Bounds on the spin states of an octahedral d⁴ complex

The cluster has seven orbitals and eight electrons, with model parameters in eV:
- ion A: orbitals xz, yz, xy, z² and x²−y² at ε = −9.4, with z² and x²−y² raised by 0.5; U = 5, J = 0.8
- ligand L: orbitals z² and x²−y² at ε = 0; no interaction
Each atom has Σ εᵢnᵢ + U Σ nᵢ↑nᵢ↓, plus Kanamori's (U − 5J/2)nᵢnⱼ − 2J Sᵢ·Sⱼ + J(c†ᵢ↑c†ᵢ↓cⱼ↓cⱼ↑ + h.c.) for each pair of its orbitals. The hopping −t Σσ (c†ᵢσ cⱼσ + h.c.) has t = 1.36 for A(z²)–L(z²) and A(x²−y²)–L(x²−y²). Ligand orbitals are named after the d orbitals whose symmetry they share.

E(S) is this finite model's lowest energy with total spin S, measured from −21.5 eV, the rounded minimum without hopping. Which spin is lowest, and how much of the Hilbert space does a proof need?

Bounds are rounded outwards (lower ones down, upper ones up, after a tiny safety margin that can shift even round values). Differences and percentages come from the printed numbers.

Write n(s) for an atom with n electrons and spin s. The atomic multiplets used below are
- A: 4(2) at −21.5; 4(1) at −18.546, −17.8 and −15.654; 5(5/2) at −20; 5(3/2) at −16.143, −16, −14.4 and −14.257; 5(1/2) at −13.743; 6(2) at −10.8 and −10.3; 6(1) at −7.6
- L: 0 for any filling

Sort the states of spin S into classes by the multiplet on each atom. If a state's parts have lengths xₖ, then ⟨H⟩ ≥ Σ fₖxₖ² − 2Σ τₖₗxₖxₗ, where fₖ is class k's atomic energy and τₖₗ, for l < k, is the norm of the hopping between two classes. So this comparison matrix's lowest eigenvalue bounds E(S) from below. H also conserves the parity of the electron count in each of {A(z²), L(z²)}, {A(x²−y²), L(x²−y²)}, A(xz), A(yz) and A(xy), so each parity sector can have its own matrix, and E(S) is at least the least of their bounds. Numerically a lowest state lies in (even, even, even, odd, odd) for S = 1, (even, odd, odd, odd, odd) for S = 2 and (odd, even, odd, odd, odd) for S = 3. There the matrix has 16 classes for S = 1, eight classes for S = 2 and two classes for S = 3, of which the table lists the main ones.

class | A L | f | τ to earlier rows, S = 1 | τ to earlier rows, S = 2 | τ to earlier rows, S = 3 | x² at the bound, S = 2 | true weight
1 | 4(2) 4(0) | 0 | no such state | – | no such state | 0.672 | 0.685
2 | 5(5/2) 3(1/2) | 1.5 | no such state | 1.49 to 1 | – | 0.248 | 0.247
3 | 4(1) 4(0) | 2.954 | – | no such state | no such state | – | –
4 | 4(1) 4(0) | 3.7 | – | no such state | no such state | – | –
5 | 5(3/2) 3(1/2) | 5.357 | 2.08 to 3, 0.761 to 4 | no such state | no such state | – | –
6 | 5(3/2) 3(1/2) | 5.5 | no such state | 1.55 to 1 | no such state | 0.050 | 0.044
7 | 4(1) 4(0) | 5.846 | 0.158 to 5 | no such state | no such state | – | –
8 | 5(3/2) 3(1/2) | 7.1 | no such state | 0.962 to 1 | no such state | 0.013 | 0.011
9 | 5(3/2) 3(1/2) | 7.243 | 0.373 to 3, 1.37 to 4, 1.70 to 7 | no such state | no such state | – | –
10 | 5(1/2) 3(1/2) | 7.757 | 1.47 to 3, 0.538 to 4, 0.112 to 7 | no such state | no such state | – | –
11 | 6(2) 2(1) | 10.7 | 1.88 to 5, 1.04 to 9 | no such state | no such state | – | –
12 | 6(2) 2(0) | 11.2 | no such state | 1.82 to 2, 1.36 to 6, 1.18 to 8 | no such state | 0.012 | 0.009
13 | 6(2) 2(1) | 11.2 | no such state | 0.860 to 2, 1.34 to 6, 0.833 to 8 | 1.36 to 2 | 0.004 | 0.003
14 | 6(1) 2(0) | 13.9 | 1.37 to 5, 0.761 to 9, 1.19 to 10 | no such state | no such state | – | –
the rest | … | … | … | … | … | 0.001 | 0.0008

With their entries unrounded, the whole matrices' lowest eigenvalues are at least 0.902, −1.464 and 1.312. Next, keep all states below a cut in f. Alone they give an upper bound. Keeping their coupling to the rest, whose own block is replaced by floors from its comparison matrix, gives a lower bound. For S = 2 the cuts keep 5, 7, 35, 55 and 110 of 140 states. The last row is a verified diagonalization, and the others took 1.7 s in all.

method | E(1) | E(2) | E(3)
classes by charge alone | ≥ 0.777 | ≥ −1.947 | ≥ 1.303
classes by multiplet | ≥ 0.657 | ≥ −1.465 | ≥ 1.312
classes by multiplet and parity | ≥ 0.902 | ≥ −1.464 | ≥ 1.312
cut at 1 eV | ≥ 0.902 | [−1.464, 0.001] | ≥ 1.312
cut at 3 eV | [0.902, 2.955] | [−1.464, −0.917] | [1.312, 1.501]
cut at 6 eV | [0.902, 1.752] | [−1.464, −1.185] | [1.312, 1.501]
cut at 10 eV | [1.124, 1.453] | [−1.423, −1.267] | [1.312, 1.501]
cut at 16 eV | [1.181, 1.203] | [−1.411, −1.408] | [1.312, 1.313]
all states | [1.1871, 1.1872] | [−1.4107, −1.4106] | [1.3129, 1.3130]

For S = 2 the multiplet bound in the sector shown misses the last row's upper end by 0.0534 eV, or 3.8% of |E(2)|, which measures the gain from hopping. Making the true state's couplings between classes all negative changes nothing, so the slack comes from its parts not attaining the norms and floors. Finer classes needn't help: for S = 1, splitting the charge classes by multiplet lowers the bound. The ground state is a quintet, as the same diagonalization puts the spins not shown at or above 2.86 eV, and the triplet is 2597.7 to 2597.9 meV higher. Given its upper bound, the rows down to classes by charge alone already exclude the other spins shown.

With every hopping scaled, the bound by multiplet and parity and a numerical eigenvector give these brackets.

factor | E(1) | E(2) | E(3) | width/|E(2)|
0.25 | [2.8101, 2.8148] | [−0.12260, −0.12213] | [1.48809, 1.48810] | 0.38%
0.5 | [2.384, 2.433] | [−0.4462, −0.4404] | [1.45256, 1.45257] | 1.3%
1.5 | [−1.085, −0.451] | [−2.806, −2.639] | [1.08843, 1.08844] | 6.3%
2 | [−3.354, −2.336] | [−4.381, −4.037] | [0.78934, 0.78935] | 8.5%